Counting the bound states of the well r²e^(−r)

In the continuum in three dimensions, H = −∇² + V(r) (ħ = 1, mass ½), with V(r) = −15r²e^(−r). For E = 0, −2 and −5, limit the number N(ℓ) of levels below E with angular momentum ℓ, and the total Σ(2ℓ + 1)N(ℓ).

Limits and their constants are rounded outwards to the digits shown (lower ones down, upper ones up), before being turned into whole counts. The tables' limits and the percentages come from the printed numbers.

In t = ln r, N(ℓ) counts the levels of −d²/dt² − q below −λ², where λ = ℓ + ½ and q = r²(E − V). At E = 0, q = 15r⁴e^(−r), which peaks at r ≈ 4.0. As q ≤ 70.34 ≤ 8.5², only ℓ ≤ 7 can count (Hardy). Each nodal interval needs its own share of ∫q₊^p dt, where q₊ = max(q, 0) (Bargmann for p = 1, otherwise Glaser–Martin–Grosse–Thirring):
∫q₊ dt = 90, times 1/2, gives N ≤ 45.00/λ
∫q₊² dt = 70875/16 ≈ 4429.7, times 3/16, gives N ≤ 830.6/λ³
∫q₊⁴ dt ≈ 1.5414×10⁷, times 945/8192, gives N ≤ 1779000/λ⁷
Solvable wells in t, with y ∝ r^b, give both limits. Pöschl and Teller's c + Ay/(1 + y)² has ⌈(√(A + b²/4) − 2√(λ² − c))/b − ½⌉ levels. A negative count means none. Interval arithmetic proves:
(a) Aimed at ℓ = 5, y = (r/3.9)^(5/2) allows q ≥ −26.34 + 384y/(1 + y)², so N ≥ ⌈7.354 − 4√(λ² + 26.34)/5⌉.
(b) Aimed at ℓ = 0, y = (r/3.5)³ allows q ≥ −4.49 + 268y/(1 + y)², so N ≥ ⌈4.979 − 2√(λ² + 4.49)/3⌉.
(c) Aimed at ℓ = 5, y = (r/3.9)³ allows q ≤ 4 + 272y/(1 + y)², so N ≤ ⌈5.021 − 2√(λ² − 4)/3⌉ for λ² > 4.
(d) Aimed at ℓ = 0, y = (r/3.7)³ allows q ≤ 316y/(1 + y)², so N ≤ ⌈5.447 − 2λ/3⌉.
The table has the three integral limits that depend on λ, which are to be rounded down, and the lettered ones, which are to be rounded up. Then come the range that all the limits prove, and the true N from a validated node count.
ℓ | p=1 | p=2 | p=4 | (a) | (b) | (c) | (d) | proved | N
0 | 90.0 | 6650 | 228000000 | 3.22 | 3.52 | none | 5.12 | 4–6 | 5
1 | 30.0 | 247 | 105000 | 3.07 | 3.24 | none | 4.45 | 4–5 | 4
2 | 18.0 | 53.2 | 2920 | 2.78 | 2.79 | 4.03 | 3.79 | 3–4 | 4
3 | 12.9 | 19.4 | 277 | 2.38 | 2.25 | 3.11 | 3.12 | 3–4 | 3
4 | 10.0 | 9.12 | 47.7 | 1.89 | 1.66 | 2.34 | 2.45 | 2–3 | 3
5 | 8.19 | 4.993 | 11.7 | 1.33 | 1.04 | 1.61 | 1.79 | 2 | 2
6 | 6.93 | 3.03 | 3.63 | 0.72 | 0.42 | 0.90 | 1.12 | 1 | 1
7 | 6.00 | 1.97 | 1.34 | 0.08 | −0.22 | 0.21 | 0.45 | 1 | 1
The total, 135, is bracketed by 4 + 12 + 15 + 21 + 18 + 22 + 13 + 15 = 120 and 6 + 15 + 20 + 28 + 27 + 22 + 13 + 15 = 146. For ℓ ≤ 7, Bargmann alone allows 700, and all the integrals 533. Numerically, as λ rises from ½, N drops at λ ≈ 1.1765, 3.0322, 4.6876, 6.2301 and 7.6967. These have Σλ ≈ 22.8231 and Σλ³ ≈ 830.273, which are 51% and 99.96% of their Lieb–Thirring limits, 45.00 and 830.6.

At E = −2, q = 15r⁴e^(−r) − 2r², which peaks at r ≈ 3.3 and vanishes at 0.459 and 5.38. As q ≤ 43.85 ≤ 7.5², only ℓ ≤ 6 can count. The integrals are about 41.7402, 1318.5 and 1812100, so N ≤ 20.88/λ, 247.3/λ³ and 209100/λ⁷.
Morse's c + A(2y − y²) has ⌈(√A − √(λ² − c))/|b| − ½⌉ levels.
(a) Aimed at ℓ = 4, y = r/3.3 allows q ≥ −77.48 + 120(2y − y²), so N ≥ ⌈10.454 − √(λ² + 77.48)⌉.
(b) Aimed at ℓ = 0, y = (r/3.5)² allows q ≥ −3.75 + 46(2y − y²), so N ≥ ⌈2.891 − √(λ² + 3.75)/2⌉.
(c) Aimed at ℓ = 4, y = (r/3.2)⁴ allows q ≤ 7.25 + 152y/(1 + y)², so N ≤ ⌈2.623 − √(λ² − 7.25)/2⌉ for λ² > 7.25.
(d) Aimed at ℓ = 0, y = (r/2.8)⁴ allows q ≤ 0.07 + 252y/(1 + y)², so N ≤ ⌈3.500 − √(λ² − 0.07)/2⌉.
ℓ | p=1 | p=2 | p=4 | (a) | (b) | (c) | (d) | proved | N
0 | 41.8 | 1980 | 26800000 | 1.63 | 1.89 | none | 3.29 | 2–4 | 3
1 | 13.92 | 73.3 | 12300 | 1.52 | 1.66 | none | 2.77 | 2–3 | 2
2 | 8.36 | 15.9 | 343 | 1.30 | 1.30 | none | 2.26 | 2–3 | 2
3 | 5.97 | 5.77 | 32.5 | 0.98 | 0.89 | 1.51 | 1.76 | 1–2 | 2
4 | 4.64 | 2.72 | 5.60 | 0.56 | 0.44 | 0.83 | 1.26 | 1 | 1
5 | 3.80 | 1.49 | 1.38 | 0.07 | −0.03 | 0.23 | 0.76 | 1 | 1
6 | 3.22 | 0.91 | 0.43 | −0.49 | −0.51 | −0.33 | 0.26 | 0 | 0
The total, 53, is bracketed by 2 + 6 + 10 + 7 + 9 + 11 = 45 and 4 + 9 + 15 + 14 + 9 + 11 = 62.

At E = −5, q = 15r⁴e^(−r) − 5r², which peaks at r ≈ 2.7 and vanishes at 0.910 and 3.73. As q ≤ 17.16 ≤ 4.5², only ℓ ≤ 3 can count. The integrals are about 12.120, 153.15 and 32435, so N ≤ 6.060/λ, 28.72/λ³ and 3742/λ⁷.
(a) Aimed at ℓ = 0, y = (r/2.7)² allows q ≥ −6.33 + 23(2y − y²), so N ≥ ⌈1.897 − √(λ² + 6.33)/2⌉.
(b) Aimed at ℓ = 2, y = (r/2.5)⁶ allows q ≤ 2.96 + 68y/(1 + y)², so N ≤ ⌈0.963 − √(λ² − 2.96)/3⌉ for λ² > 2.96.
(c) Aimed at ℓ = 0, y = (r/2.3)⁶ allows q ≤ 124y/(1 + y)², so N ≤ ⌈1.423 − λ/3⌉.
ℓ | p=1 | p=2 | p=4 | (a) | (b) | (c) | proved | N
0 | 12.2 | 230 | 479000 | 0.61 | none | 1.26 | 1–2 | 1
1 | 4.04 | 8.51 | 220 | 0.43 | none | 0.93 | 1 | 1
2 | 2.43 | 1.84 | 6.14 | 0.12 | 0.36 | 0.59 | 1 | 1
3 | 1.74 | 0.67 | 0.59 | −0.26 | −0.05 | 0.26 | 0 | 0
The total, 9, is bracketed by 1 + 3 + 5 = 9 and 2 + 3 + 5 = 10.